Weighted cluster bounds for the spinless t–V model on a chain with four-rings, hexagons and five sites per cell at n = 1/2

Spinless fermions move on an infinite one-dimensional lattice with sites A, B, C, D and E in each cell. Each cell's bonds, with the far end's cell offset in brackets, are of four types:
  α: A–E
  β: B–D, C–D
  γ: B–E, E–C(1)
  δ: A–E(1), E–A(1)
Coordination numbers are 3 for A, 2 for B, C and D, and 5 for E.

  H = Σ_bonds [−t T_ij + V q_i q_j],

with T_ij = c†_i c_j + h.c. and q_i = n_i − ½. Here t = 1 and V = 1.5. There are n = 1/2 fermions per site, or 5/2 per cell, and e is the ground-state energy per site. How well do clusters of 2 to 14 sites bound e from below?

Bounds are rounded outwards (lower ones down, upper ones up). Unless stated otherwise, gaps and percentages come from the printed numbers.

Single bonds. First write H as a sum of two-site operators h.
  α, 1 per cell (1 = A, 2 = E): h = −T_12 + 1.5 q_1 q_2. With N = 0 to 2 fermions the lowest levels are 0.375, −1.375 and 0.375.
  β, 2 per cell (1 = B, 2 = D): the same h as α.
  γ, 2 per cell (1 = B, 2 = E): the same h as α.
  δ, 2 per cell (1 = A, 2 = E): the same h as α.
The minima add, so e ≥ [−1.375 + 2 × (−1.375) + 2 × (−1.375) + 2 × (−1.375)]/5 = −1.9250.

Upper bounds come from trial states. Uncorrelated sites, filled at random, have energy 0. A Hartree–Fock state with about equal densities on equivalent sites gives e ≤ −0.8345. A matrix-product state of bond dimension 16 gives e ≤ −0.8526. Large domains of trial states with densities 2/5 and 3/5 give e ≤ −0.9010. A gap is the distance from a lower bound to −0.9010, relative to the energy 0.9010 gained over the uncorrelated sites.

Anderson's clusters. Averaging a ground state over the lattice's symmetries keeps its energy and gives equivalent terms equal means. The equivalent sites are B ~ C. So if a cluster operator h has the same total coefficient, for each type of term, as one cell of H, then 5e = ⟨h⟩, which is at least the lowest level λ of h over all sectors of particle number. Particle–hole symmetry makes a chemical potential unnecessary. A cluster's means refer to the lowest state of h, or to a mixture if there are several. Several clusters (I, II, …) may share h, and then their λ add. In equal sharing, each of them counts once for every symmetric copy that it has per cell. The table gives the lower bound on e when each total is shared equally, and when the shares are optimized. Sites are named by position, so B1 is site B of cell 1.
row | sites | shape | bonds | largest sector | equal weights | optimized | gap | seconds
(a) | A0 B0 E0; B0 C0 D0; A0 B1 E1 | path; path; path | 1α 1γ; 2β; 1γ 1δ | 3 | −1.3287 | −1.3131 | 46% | <0.1
(b) | B0 D0 E0; A0 E0 E1 | path; path | 1β 1γ; 1α 1δ | 3 | −1.3287 | −1.3287 | 47% | <0.1
(c) | A0 B0 D0 E0; A0 E0 A1 E1 | path; 4-ring | 1α 1β 1γ; 2α 2δ | 6 | −1.3864 | −1.2923 | 43% | <0.1
(d) | A0 B0 D0 E0; E0 A1 E1 E2 | path; star | 1α 1β 1γ; 1α 2δ | 6 | −1.2514 | −1.1878 | 32% | <0.1
(e) | A0 E0 A1 C1 D1 | tree | 1α 1β 1γ 1δ | 10 | −1.2274 | −1.2274 | 36% | <0.1
(f) | A0 E0 C1 D1 E1 | path | 1α 1β 1γ 1δ | 10 | −1.3149 | −1.3149 | 46% | <0.1
(g) | A0 E0 B1 C1 D1 E1 | 6-ring | 1α 2β 2γ 1δ | 20 | −1.2381 | −1.2051 | 34% | <0.1
(h) | A0 E0 A1 B1 C1 D1 E1 | 4-ring, two 6-rings | 2α 2β 2γ 2δ | 35 | −1.0798 | −1.0798 | 20% | <0.1
(i) | E0 A1 B1 C1 D1 E1 E2 | 6-ring, one dangling site | 1α 2β 2γ 2δ | 35 | −1.1149 | −1.1123 | 23% | <0.1
(j) | A0 B0 E0 A1 B1 C1 D1 E1 | 4-ring, two 6-rings, one dangling site | 2α 2β 3γ 2δ | 70 | −1.0442 | −1.0285 | 14% | 0.2
(k) | A0 E0 A1 B1 C1 D1 E1 E2 | 4-ring, two 6-rings, one dangling site | 2α 2β 2γ 3δ | 70 | −1.1137 | −1.0750 | 19% | 0.2
(l) | A0 E0 A1 B1 C1 D1 E1 A2 E2 | two 4-rings, two 6-rings | 3α 2β 2γ 4δ | 126 | −1.0452 | −0.9891 | 9.8% | 0.3
(m) | E0 A1 E1 A2 B2 C2 D2 E2 E3 | 4-ring, two 6-rings, two dangling sites | 2α 2β 2γ 4δ | 126 | −1.0889 | −1.0587 | 18% | 0.1
(n) | A0 E0 A1 B1 C1 D1 E1 A2 C2 E2 | two 4-rings, two 6-rings, one dangling site | 3α 2β 3γ 4δ | 252 | −1.0044 | −0.9296 | 3.2% | 0.5
(o) | E0 A1 B1 C1 D1 E1 B2 C2 D2 E2 | two 6-rings | 1α 4β 4γ 2δ | 252 | −1.0839 | −1.0732 | 19% | 0.2
(p) | A0 E0 A1 B1 C1 D1 E1 A2 B2 C2 D2 E2 | two 4-rings, four 6-rings | 3α 4β 4γ 4δ | 924 | −0.9777 | −0.9223 | 2.4% | 1
(q) | A0 E0 A1 B1 C1 D1 E1 A2 B2 C2 D2 E2 A3 E3 | three 4-rings, four 6-rings | 4α 4β 4γ 6δ | 3432 | −0.9822 | −0.9182 | 1.9% | 14
(r) | E0 A1 E1 A2 B2 C2 D2 E2 A3 B3 C3 D3 E3 E4 | two 4-rings, four 6-rings, two dangling sites | 3α 4β 4γ 6δ | 3432 | −1.0356 | −0.9187 | 2.0% | 4
With equal weights (c), (f), (g), (k), (l), (m), (o), (q) and (r) each lose to some smaller cluster. Optimized, (n) with 10 sites beats every equal-weight row.

Number the sites as listed, from 1. Row (a) has bonds α 13, γ 23 in I, β 13 23 in II and γ 23, δ 13 in III. Its optimized weights round to
  h on I = −T_13 − 0.67 T_23 + 1.5 q_1 q_3 + q_2 q_3.
  h on II = −2(T_13 + T_23)/2 + 3(q_1 q_3 + q_2 q_3)/2.
  h on III = −1.33 T_23 − 2 T_13 + 2 q_2 q_3 + 3 q_1 q_3.
With 0, 1, 2, … fermions the lowest levels are about 0.62, −1.577, −1.577, 0.62 on I; 0.75, −1.838, −1.838, 0.75 on II; 1.25, −3.150, −3.150, 1.25 on III. The proved minima give e ≥ [−1.5773 − 1.8381 − 3.1498]/5 ≥ −1.3131.

Row (c) has bonds α 14, β 23, γ 24 in I and α 12 34, δ 14 23 in II. Its optimized weights round to
  h on I = −2 T_23 − 2 T_24 + 3 q_2 q_3 + 3 q_2 q_4.
  h on II = −(T_12 + T_34)/2 − 2(T_14 + T_23)/2 + 1.5(q_1 q_2 + q_3 q_4)/2 + 3(q_1 q_4 + q_2 q_3)/2.
The levels are about 1.50, −3.676, −3.676, −3.676, 1.50 on I; 1.12, −1.50, −2.785, −1.50, 1.12 on II. The proved minima give e ≥ [−3.6762 − 2.7849]/5 ≥ −1.2923.

Row (d) has bonds α 14, β 23, γ 24 in I and α 23, δ 12 24 in II. Its optimized weights round to
  h on I = −2 T_23 − 2 T_24 + 3 q_2 q_3 + 3 q_2 q_4.
  h on II = −T_23 − 2(T_12 + T_24)/2 + 1.5 q_2 q_3 + 3(q_1 q_2 + q_2 q_4)/2.
The levels are about 1.50, −3.676, −3.676, −3.676, 1.50 on I; 1.12, −2.262, −2.11, −2.262, 1.12 on II. The proved minima give e ≥ [−3.6762 − 2.2625]/5 ≥ −1.1878.

Row (l) has bonds α 12 37 89, β 46 56, γ 25 47, δ 17 23 39 78. In its certificate, h is the sum over rows of the coefficient times the average of the operators.
operators | equal share | mean at equal shares (uncertified) | optimized coefficient, rounded
T_ij on α bonds, total −1:
  T_12 | 1/3 | 0.45 | −0.08
  T_37 | 1/3 | 0.14 | −0.8
  T_89 | 1/3 | 0.43 | −0.12
T_ij on β bonds, total −2:
  T_46 | 1/2 | 0.66 | −1.27
  T_56 | 1/2 | 0.56 | −0.73
T_ij on γ bonds, total −2:
  T_25 | 1/2 | 0.71 | −0.1
  T_47 | 1/2 | 0.59 | −1.9
T_ij on δ bonds, total −2:
  T_17 | 1/4 | 0.57 | −0.86
  T_23 | 1/4 | 0.32 | −0.1
  T_39 | 1/4 | 0.73 | −0.1
  T_78 | 1/4 | 0.32 | −0.94
q_i q_j on α bonds, total 1.5:
  q_1 q_2 | 1/3 | −0.11 | −0.17
  q_3 q_7 | 1/3 | −0.06 | 1.86
  q_8 q_9 | 1/3 | −0.12 | −0.19
q_i q_j on β bonds, total 3:
  q_4 q_6 | 1/2 | −0.15 | 1.91
  q_5 q_6 | 1/2 | −0.13 | 1.09
q_i q_j on γ bonds, total 3:
  q_2 q_5 | 1/2 | −0.17 | 0.19
  q_4 q_7 | 1/2 | −0.14 | 2.81
q_i q_j on δ bonds, total 3:
  q_1 q_7 | 1/4 | −0.14 | 1.48
  q_2 q_3 | 1/4 | −0.08 | −0.05
  q_3 q_9 | 1/4 | −0.19 | 0.11
  q_7 q_8 | 1/4 | −0.09 | 1.46
The levels are about 2.62, −2.94, −4.88, −4.942, −4.946, −4.946, −4.942, −4.88, −2.94, 2.62. The proved minimum gives e ≥ −4.9458/5 ≥ −0.9892. A separate certificate, not shown, has less rounded coefficients, and its own minimum over all particle numbers gives −0.9891. Equal weights let ⟨T_39⟩ exceed ⟨T_78⟩ by 0.41, and the optimum brings both to about 0.39.

Reweighting (l) gains 0.0561, or 39% of its gap at equal weights. By the unrounded bounds of separate runs, reweighting only T_ij gives 47% of that gain and only q_i q_j gives 42%.

The gap 0.0881 of (l) splits among the terms of H by the difference of their uncertified means:
term | coefficient per site | mean in the bound | in the best trial state | part of the gap
T_ij on α bonds | −0.2 | 0.3533 | 0.3120 | 0.0083
T_ij on β bonds | −0.4 | 0.6215 | 0.6360 | −0.0058
T_ij on γ bonds | −0.4 | 0.5892 | 0.3766 | 0.0850
T_ij on δ bonds | −0.4 | 0.3949 | 0.3295 | 0.0262
q_i q_j on α bonds | 0.3 | −0.1096 | −0.1389 | −0.0088
q_i q_j on β bonds | 0.6 | −0.1451 | −0.1631 | −0.0108
q_i q_j on γ bonds | 0.6 | −0.1442 | −0.1294 | 0.0089
q_i q_j on δ bonds | 0.6 | −0.1162 | −0.1410 | −0.0149

Result: −0.9182 ≤ e ≤ −0.9010, a gap of 1.9%. The lower bound comes from row (q), by a separate certificate that is not shown. The best single-domain mean-field energy found, −0.8345, is too high by 0.0665 to 0.0837.